Three charges in a plane, odd under reflection: bounding the mean distance of particle 1 from particle 3 from both sides by a moment bootstrap

Particles 1, 2 and 3 move in the xy plane with masses 1, 2 and 0.5 and charges −1, −1 and 4, and their centre of mass is at rest. The distances of 1 and 2 from 3 are a and b, and from each other u. Throughout, ∇² stands for Σ∇ᵢ²/mᵢ and ∇f·∇g for Σ∇ᵢf·∇ᵢg/mᵢ, summed over the moving particles. E is the lowest level with orbital angular momentum 0 whose spatial wave function is odd under y → −y. In units with ħ = 1, in which the Coulomb energy of unit charges at unit distance is 1,
  H = −∇²/2 + V, with V = −4/a − 4/b + 1/u.
Take it as known from a trial state that E ≤ −2.4489. The trial state's other means are not bounds, however. The task is to bound the mean distance of particle 1 from particle 3 in the exact state, without a basis set.

The configurations are |a − b| ≤ u ≤ a + b. The cosines of the triangle's angles at 1, 2 and 3 are c₁ = (a² + u² − b²)/(2au), c₂ = (b² + u² − a²)/(2bu) and c = (a² + b² − u²)/(2ab). The Cartesian coordinates x₁, y₁, x₂, y₂ are measured from 3. The lowest state is unique and has no nodes beyond those that its symmetry forces, so it is χ times a function of a, b and u, where χ = x₁y₂ − y₁x₂. As ∇²χ = 0, ∇²(χf) = χΔf, where Δf = ∇²f + 2∇χ·∇f/χ. Then
  |∇a|² = 3, |∇b|² = 5/2, |∇u|² = 3/2, ∇a·∇b = 2c, ∇a·∇u = c₁, ∇b·∇u = c₂/2, Δa = 9/a, Δb = 15/(2b), Δu = 9/(2u).
The quantity to bound is the mean of O = a. In the trial state, which comes from a large variational calculation, this mean is about 2.14 (computed).

Let ψ be the lowest state, ⟨X⟩ the mean of X with weight |ψ|², and g = ∇ ln(ψ/χ). For any function f, ⟨f(H − E)⟩ = 0, which after integrating by parts reads
  ⟨f|g|²/2 + f(V − E) − Δf/4⟩ = 0.
For any vector field Y, integrating by parts gives
  ⟨Y·g + div Y/2⟩ = 0,
where div includes the weight |χ|², so that div(h∇v) = ∇h·∇v + hΔv. Here Y and ∇f must stay bounded near the charges, have no jumps, and grow at most like a power, so that no boundary term is left. The bootstrap keeps a few of these identities, forgets that they come from a wave function, and allows any probability distribution of the configuration and of g that satisfies them. The bound is the most extreme mean of any allowed distribution. An identity that this distribution already satisfies can't improve it alone. One that it violates may not either, if other distributions tie with it. To prove a bound, add the identities with multipliers, so that f and Y become sums, and κ multiplies the virial theorem, ⟨|g|²/2 − V′/2⟩ = 0, where V′ is the derivative of V with respect to a dilation, which multiplies each term by its degree in length. Completing the square in g gives
  ⟨f(V − E) − κV′/2 − Δf/4 + div Y/2 − |Y|²/(2(f + κ))⟩ ≤ 0, provided that f ≥ 0 and f + κ ≥ 0.
As f ≥ 0, this stays true with E raised to −2.4489. Call the function in these brackets U. Then if O + U ≥ C everywhere, ⟨O⟩ ≥ C, and if O − U ≤ C everywhere, ⟨O⟩ ≤ C. “Proved” means that this was verified rigorously for all configurations by Bernstein subdivision. Proved bounds are rounded outwards. Limits are for ε → 0⁺, and a vanishing probability can still add to a mean that is large there. The distributions are rounded, so they meet even the kept identities only to within about 3% of their terms.

Each round scans a list of 28 simple identities for single additions, taking each f with its matching Y. It also looks for groups, by adding all the identities up to some degree and, if they gain, dropping the least useful in turn. It sets aside additions that gain too little, are numerically doubtful, or would bring more than 8 new identities or 18 in all. Of the rest it keeps the one with the largest estimate of ln(old gap/new gap)/(n + 1), even if another has a better bound. Here n is the number of identities added, and the gap is to the trial state's mean of O. Any other additions shown are picked afterwards, and only if their bounds are worse and don't nearly tie. The tests on the distributions also come afterwards, and play no part in the choice.

First the lower bound. Start with (1), (2) and (3):
  (1) f = 1: ⟨|g|²⟩/2 − 4⟨1/a⟩ − 4⟨1/b⟩ + ⟨1/u⟩ − E = 0.
  (2) Y = ∇a: ⟨∇a·g⟩ + 9⟨1/a⟩/2 = 0.
  (3) Y = ∇b: ⟨∇b·g⟩ + 15⟨1/b⟩/4 = 0.
With f = 0.05 and Y = 0.1∇a + 0.06∇b, ⟨O⟩ ≥ 0.49 is proved.
The allowed distribution with the smallest ⟨O⟩ is about this one (computed), which no wave function has:
  probability 1 at a = 0.54, b = 1/ε + 0.54, u = 1/ε (particle 2 far away, in line on the same side of 3), with g = −2∇a − 1.2∇b
  probability 1.8ε at a = 2 + ε, b = ε, u = 2 (particle 2 at 3, in line on the same side of 3), with g = −2∇a − 1.2∇b

Round 1. Some of the candidate identities, tested on this distribution with E = −2.4489:
  (4) f = a: ⟨a|g|²⟩/2 − 9⟨1/a⟩/4 − 4 − 4⟨a/b⟩ + ⟨a/u⟩ − E⟨a⟩ = 0.
    Here the left side is 6.8 − 4.2 − 4.0 − 14.4 + 0 + 1.3 ≈ −14.5.
  (5) Y = a∇a: ⟨a∇a·g⟩ + 6 = 0.
    Here the left side is −4.54 + 6.00 ≈ 1.46.
  (6) Y = a∇b: ⟨a∇b·g⟩ + 15⟨a/b⟩/4 + ⟨c⟩ = 0.
    Here the left side is −3.8 + 13.5 + 1.0 ≈ 10.7.
  (7) The virial theorem, from ⟨[H, G]⟩ = 0 for the generator G of dilations: ⟨|g|²⟩/2 − 2⟨1/a⟩ − 2⟨1/b⟩ + ⟨1/u⟩/2 = 0.
    Here the left side is 12.6 − 3.7 − 3.6 + 0 ≈ 5.3.
  (8) f = u: ⟨u|g|²⟩/2 − 9⟨1/u⟩/8 + 1 − 4⟨u/a⟩ − 4⟨u/b⟩ − E⟨u⟩ = 0.
    Here the left side tends to +∞.
  (9) Y = u∇u: ⟨u∇u·g⟩ + 3 = 0.
    Here the left side tends to +∞.
  (10) f = b: ⟨b|g|²⟩/2 − 15⟨1/b⟩/8 − 4 − 4⟨b/a⟩ + ⟨b/u⟩ − E⟨b⟩ = 0.
    Here the left side tends to +∞.
  (11) Y = b∇a: ⟨b∇a·g⟩ + 9⟨b/a⟩/2 + ⟨c⟩ = 0.
    Here the left side tends to −∞.
  (12) Y = b∇b: ⟨b∇b·g⟩ + 5 = 0.
    Here the left side tends to −∞.
Adding identities to those kept so far would give (computed):
  (4), (5) and (6): ⟨O⟩ ≥ 0.64
  (7): ⟨O⟩ ≥ 0.90
  (6), (7), (8), (9), (10), (11) and (12): ⟨O⟩ ≥ 1.70
Keep (6), (7), (8), (9), (10), (11) and (12). Leaving one of them out would give, for example (computed):
  (6), (8), (9), (10), (11) and (12) alone: ⟨O⟩ ≥ 1.44
  (6), (7), (8), (9), (10) and (11) alone: ⟨O⟩ ≥ 1.53
With f = 0.11 + 0.27b + 0.1122u, Y = (0.7 + 0.34b)∇a + (0.7 + 0.12a + 0.15b)∇b + 0.37u∇u and κ = 0.8, ⟨O⟩ ≥ 1.69 is proved.

Round 2. Some of the candidate identities:
  (13) Y = ∇u: ⟨∇u·g⟩ + 9⟨1/u⟩/4 = 0.
  (14) f = a²: ⟨a²|g|²⟩/2 − 6 − 4⟨a²/b⟩ + ⟨a²/u⟩ − 4⟨a⟩ − E⟨a²⟩ = 0.
  (15) Y = a²∇b: ⟨a²∇b·g⟩ + 15⟨a²/b⟩/4 + 2⟨ac⟩ = 0.
  (16) f = b²: ⟨b²|g|²⟩/2 − 5 − 4⟨b²/a⟩ + ⟨b²/u⟩ − 4⟨b⟩ − E⟨b²⟩ = 0.
  (17) Y = b²∇a: ⟨b²∇a·g⟩ + 9⟨b²/a⟩/2 + 2⟨bc⟩ = 0.
  (18) Y = b²∇b: ⟨b²∇b·g⟩ + 25⟨b⟩/4 = 0.
  (19) Y = u∇b: ⟨u∇b·g⟩ + 15⟨u/b⟩/4 + ⟨c₂⟩/4 = 0.
Adding identities to those kept so far would give (computed):
  (13): no gain (meaning under about 1% of what is left to gain)
  (14) and (15): ⟨O⟩ ≥ 1.81
  (4) and (5): ⟨O⟩ ≥ 1.77
  (16), (17) and (18): ⟨O⟩ ≥ 1.76
  (19): ⟨O⟩ ≥ 1.71
Keep (14) and (15). With f = 0.5828 + 0.51b + 0.162u + 0.008a², Y = (1.05 + 0.6b)∇a + (1.41 + 0.23a + 0.26b + 0.009a²)∇b + 0.65u∇u and κ = 1, ⟨O⟩ ≥ 1.79 is proved.

Round 3. Adding identities to those kept so far would give (computed):
  (5): ⟨O⟩ ≥ 1.86
  (5) and (13): ⟨O⟩ ≥ 1.89
  (13): ⟨O⟩ ≥ 1.82
  (4) and (5): ⟨O⟩ ≥ 1.86
Keep (5) and (13). With f = 0.1 + 0.48b + 0.11u + 0.018a², Y = (0.57 + 0.12a + 0.53b)∇a + (0.95 + 0.14a + 0.26b + 0.02a²)∇b + (0.57u − 0.2)∇u and κ = 1, ⟨O⟩ ≥ 1.88 is proved.
One more round was tried, but did not end in a better proved bound.

Now the upper bound. Start with (1), (2) and (3).
No bound is found with these alone, so the search first adds (4), (5) and (6).
With f = 0.975a and Y = 0.62∇a + 1.04a∇b, ⟨O⟩ ≤ 4.2 is proved.

Round 1. Some of the candidate identities:
  (20) Y = a∇u: ⟨a∇u·g⟩ + 9⟨a/u⟩/4 + ⟨c₁⟩/2 = 0.
Adding identities to those kept so far would give (computed):
  (13): no gain
  (8), (11), (12), (19) and (20): ⟨O⟩ ≤ 2.88
  (7): no gain
Keep (8), (11), (12), (19) and (20). Leaving one of them out would give, for example (computed):
  (8), (11), (19) and (20) alone: ⟨O⟩ ≤ 3.93
  (8), (11), (12) and (19) alone: ⟨O⟩ ≤ 3.23
With f = 0.23 + a + 0.2u and Y = (1.07 + 0.05a + 0.2b)∇a + (0.4 + 1.06a − 0.27b + 0.22u)∇b + 0.4a∇u, ⟨O⟩ ≤ 2.92 is proved.

Round 2. Some of the candidate identities:
  (21) f = au: ⟨au|g|²⟩/2 − 9⟨a/u⟩/8 − 9⟨u/a⟩/4 + ⟨a⟩ − 4⟨au/b⟩ − 4⟨u⟩ − ⟨c₁⟩/2 − E⟨au⟩ = 0.
  (22) Y = au∇b: ⟨au∇b·g⟩ + 15⟨au/b⟩/4 + ⟨ac₂⟩/4 + ⟨uc⟩ = 0.
Adding identities to those kept so far would give (computed):
  (21) and (22): ⟨O⟩ ≤ 2.68
  (7): no gain
  (13): ⟨O⟩ ≤ 2.82
  (10): no gain
Keep (21) and (22). With f = 0.14 + 0.82a + 0.1u + 0.056au and Y = (0.7 + 0.1a + 0.17b)∇a + (0.2 + 0.9a − 0.15b + 0.08u + 0.06au)∇b + 0.4a∇u, ⟨O⟩ ≤ 2.7 is proved.
One more round was tried, but did not end in a better proved bound.

Together, 1.88 ≤ ⟨O⟩ ≤ 2.7.